The binding threshold of a well with an algebraic tail in three dimensions

(a) A particle in three dimensions has H = −∇² + V with V = gP and P = −1/(1 + r²)² + 1/(1 + r²)³ (ħ²/2m = 1). Enclose the coupling g* > 0 above which it has a negative level.
(b) As in (a), with P = −1/(1 + r²)² + (3/2)/(1 + r²)³.

Bounds are rounded outwards (lower ones down, upper ones up). Gaps and percentages come from the rounded numbers as printed.

(a) A lowest bound state would be nodeless, and so lie among radial states. Here ∇²ψ = ψ″ + 2ψ′/r, with weight r². Put y = 1/(1 + r²) ∈ (0, 1], so that y′ = −2ry², r² = 1/y − 1 and P = y³ − y². For real W(r), integrating ‖ψ′ + Wψ‖² by parts gives H = A†A + U, with A = d/dr + W and U = V + div W − W², where div W = W′ + 2W/r. As A†A ≥ 0, H ≥ inf U, and a number lies under U if the difference can be written with no negative term. If U ≥ 0 at some g, nothing binds there or at any smaller g.

At g = 3, W = ry has
  div W = y + 2y² and W² = y − y²
  U = 3y³ ≥ 0
so g* ≥ 3.

At g = 11/2, W = r(y − 7y²/8) has
  div W = y + 23y²/8 − 7y³/2 and W² = y − 11y²/4 + 161y³/64 − 49y⁴/64
  U = y²/8 − 33y³/64 + 49y⁴/64 = (49/64)y²(y − 33/98)² + 479y²/12544 ≥ 0
so g* ≥ 11/2.

Take ψ = (1 − y/2)φ with φ = y^(7/8). Averaging over the normalized φ², ⟨yⁿ⁺¹⟩/⟨yⁿ⟩ = (4n + 1)/(4n + 7), so ⟨y⟩ = 1/7, ⟨y²⟩ = 5/77, ⟨y³⟩ = 3/77, ⟨y⁴⟩ = 39/1463 and ⟨y⁵⟩ = 663/33649. Then
  kinetic = ⟨49y/16 − 77y²/8 + 645y³/64 − 225y⁴/64⟩ = 7/16 − 5/8 + 1935/4928 − 8775/93632 = 5217/46816
  potential/g = ⟨−y² + 2y³ − 5y⁴/4 + y⁵/4⟩ = −5/77 + 6/77 − 195/5852 + 663/134596 = −1037/67298
so it binds once g > (5217/46816)/(1037/67298) = 119991/16592, and g* ≤ 119991/16592 < 7.24.

So 5.50 ≤ g* ≤ 7.24, a gap of 31% of g* itself. Numerically (uncertified) g* ≈ 5.668. On the same scale the lower bounds 3.00 and 5.50 miss it by 47% and 3.0%, and the upper by 28%.

(b) Put y = 1/(1 + r²) ∈ (0, 1], so that y′ = −2ry², r² = 1/y − 1 and P = 3y³/2 − y².

At g = 4, W = 2ry/3 has
  div W = 2y/3 + 4y²/3 and W² = 4y/9 − 4y²/9
  U = 2y/9 − 20y²/9 + 6y³ = 6y(y − 5/27)² + 4y/243 ≥ 0
so g* ≥ 4.

At g = 8, W = r(y − 2y²) has
  div W = y + 4y² − 8y³ and W² = y − 5y² + 8y³ − 4y⁴
  U = y² − 4y³ + 4y⁴ = 4y²(y − 1/2)² ≥ 0
so g* ≥ 8.

At g = 17/2, W = r(y − 11y²/6 − y³/2) has
  div W = y + 23y²/6 − 35y³/6 − 3y⁴ and W² = y − 14y²/3 + 217y³/36 − 19y⁴/36 − 19y⁵/12 − y⁶/4
  U = 8y³/9 − 89y⁴/36 + 19y⁵/12 + y⁶/4 = y³(y − 2/3)²(23/12 + y/4) + y³(1/27 − y/36) ≥ 0
so g* ≥ 17/2.

Take ψ = (1 − y)φ with φ = y^(5/6). Averaging over the normalized φ², ⟨yⁿ⁺¹⟩/⟨yⁿ⟩ = (6n + 1)/(2(3n + 5)), so ⟨y⟩ = 1/10, ⟨y²⟩ = 7/160, ⟨y³⟩ = 91/3520, ⟨y⁴⟩ = 247/14080 and ⟨y⁵⟩ = 1235/95744. Then
  kinetic = ⟨25y/9 − 15y² + 77y³/3 − 121y⁴/9⟩ = 5/18 − 21/32 + 637/960 − 2717/11520 = 63/1280
  potential/g = ⟨−y² + 7y³/2 − 4y⁴ + 3y⁵/2⟩ = −7/160 + 637/7040 − 247/3520 + 3705/191488 = −783/191488
so it binds once g > (63/1280)/(783/191488) = 5236/435, and g* ≤ 5236/435 < 12.04.

So 8.50 ≤ g* ≤ 12.04, a gap of 41% of g* itself. Numerically (uncertified) g* ≈ 8.643. On the same scale the lower bounds 4.00, 8.00 and 8.50 miss it by 54%, 7.4% and 1.7%, and the upper by 39%.